An electron in a disc with a magnetic field and a Neumann wall: Temple and Lehmann bounds

In effective atomic units, H = ½(−i∇ + A)² acts in the 2D continuum region r < 1.5, with ∂ψ/∂r = 0 at r = 1.5. The vector potential A_φ = r describes a uniform field B = 2. States go as e^(imφ). Enclose E, the second level with m = 0. Levels are counted within that sector.

Bounds, including intermediate ones, are rounded outwards (lower ones down, upper ones up). Gaps and percentages come from the printed numbers.

If E < ρ ≤ E₃, the third level, then (H − E)(H − ρ) ≥ 0. That gives Temple's E ≥ ⟨H⟩ − variance/(ρ − ⟨H⟩) whenever ⟨H⟩ < ρ. Here ½(m/r + A_φ)² = ½r². Since ½r² ≥ 0, and the third level without it is at least 10.93, E₃ ≥ 10.93. Rounding down, take ρ = 10.9.

Put r = 1.5x and write the radial function as f(x). On 0 < x < 1,
  Hf = [−16x f″ − 16f′ + 81x³ f]/(72x).
The measure is x dx, and f needs f′(1) = 0. The first three basis functions are
  f₁ = 1,  Hf₁ = (9/8)x²
  f₂ = 2x² − x⁴,  Hf₂ = −16/9 + (32/9)x² + (9/4)x⁴ − (9/8)x⁶
  f₃ = 3x⁴ − 2x⁶,  Hf₃ = −(32/3)x² + 16x⁴ + (27/8)x⁶ − (9/4)x⁸
i, j | ⟨fᵢ, fⱼ⟩ | ⟨fᵢ, Hfⱼ⟩ | ⟨Hfᵢ, Hfⱼ⟩
1, 1 | 1/2 | 9/32 | 27/128
1, 2 | 1/3 | 15/64 | 1369/3840
2, 2 | 4/15 | 1531/4320 | 1162877/1088640
1, 3 | 1/4 | 63/320 | 67/160
2, 3 | 13/60 | 3601/10080 | 296869/207360
3, 3 | 13/70 | 359/840 | 652963/241920

The 2×2 secular equation 12288ε² − 53056ε + 24741 = 0 has roots 0.53183 and 3.7859 (rounded up), so E ≤ 3.7859. Lehmann's vector, which maximizes the Temple bound, is near
  f = 5f₁ − 8f₂ = 5 − 16x² + 8x⁴,
  Hf = 128/9 − (1643/72)x² − 18x⁴ + 9x⁶,
with ⟨H⟩ = 47359/12528 ≈ 3.780 and variance 1.267. Subtracting 1.267/7.12 ≈ 0.178 gives E ≥ 3.602.
The 3×3 secular equation ε³ − 16.9292ε² + 55.3574ε − 24.8001 ≈ 0 has roots 0.53176, 3.6621 and 12.736 (rounded up), so E ≤ 3.6621. Lehmann's vector is near
  f = 13f₁ − 24f₂ + 5f₃ = 13 − 48x² + 39x⁴ − 10x⁶,
  Hf = 128/3 − (2977/24)x² + 26x⁴ + (351/8)x⁶ − (45/4)x⁸,
with ⟨H⟩ = 23501/6402 ≈ 3.67088 and variance 0.09038. Subtracting 0.09038/7.229 ≈ 0.01250 gives E ≥ 3.6583.

More polynomials close the gap, which is given relative to Δ = E₃ − E ≈ 7.66:
functions | Ritz upper | Temple with Ritz's vector | Lehmann lower | gap/Δ | seconds
2 | 3.79 | 3.60 | 3.60 | 0.025 | 0.003
3 | 3.6621 | 3.6522 | 3.6586 | 4.6e-4 | 0.004
4 | 3.659596 | 3.659400 | 3.659516 | 1.0e-5 | 0.005
5 | 3.6595724 | 3.6595705 | 3.6595712 | 1.6e-7 | 0.005
7 | 3.659572204627 | 3.659572204592 | 3.659572204608 | 2.5e-12 | 0.008

The lower bound that each floor gives, with three functions (the last is min Hψ/ψ for a polynomial with two nodes):
floor | ρ | Lehmann
potential's minimum | 10.93 | 3.65866
local energy | 11.31 | 3.65931
At ρ = 10.9, raising the lower bound from 3.6586 to 3.659572204608 closes 28% of the 3-function gap.

Local-energy bounds on the lowest level at five values of m:
m | lower | upper
1 | 2.4289 | 2.4290
0 | 0.5317 | 0.5318
−1 | 0.4289 | 0.4290
−2 | 0.8228 | 0.8229
−3 | 1.7195 | 1.7196
So E lies above the lowest levels of m = 1, 0, −1, −2 and −3.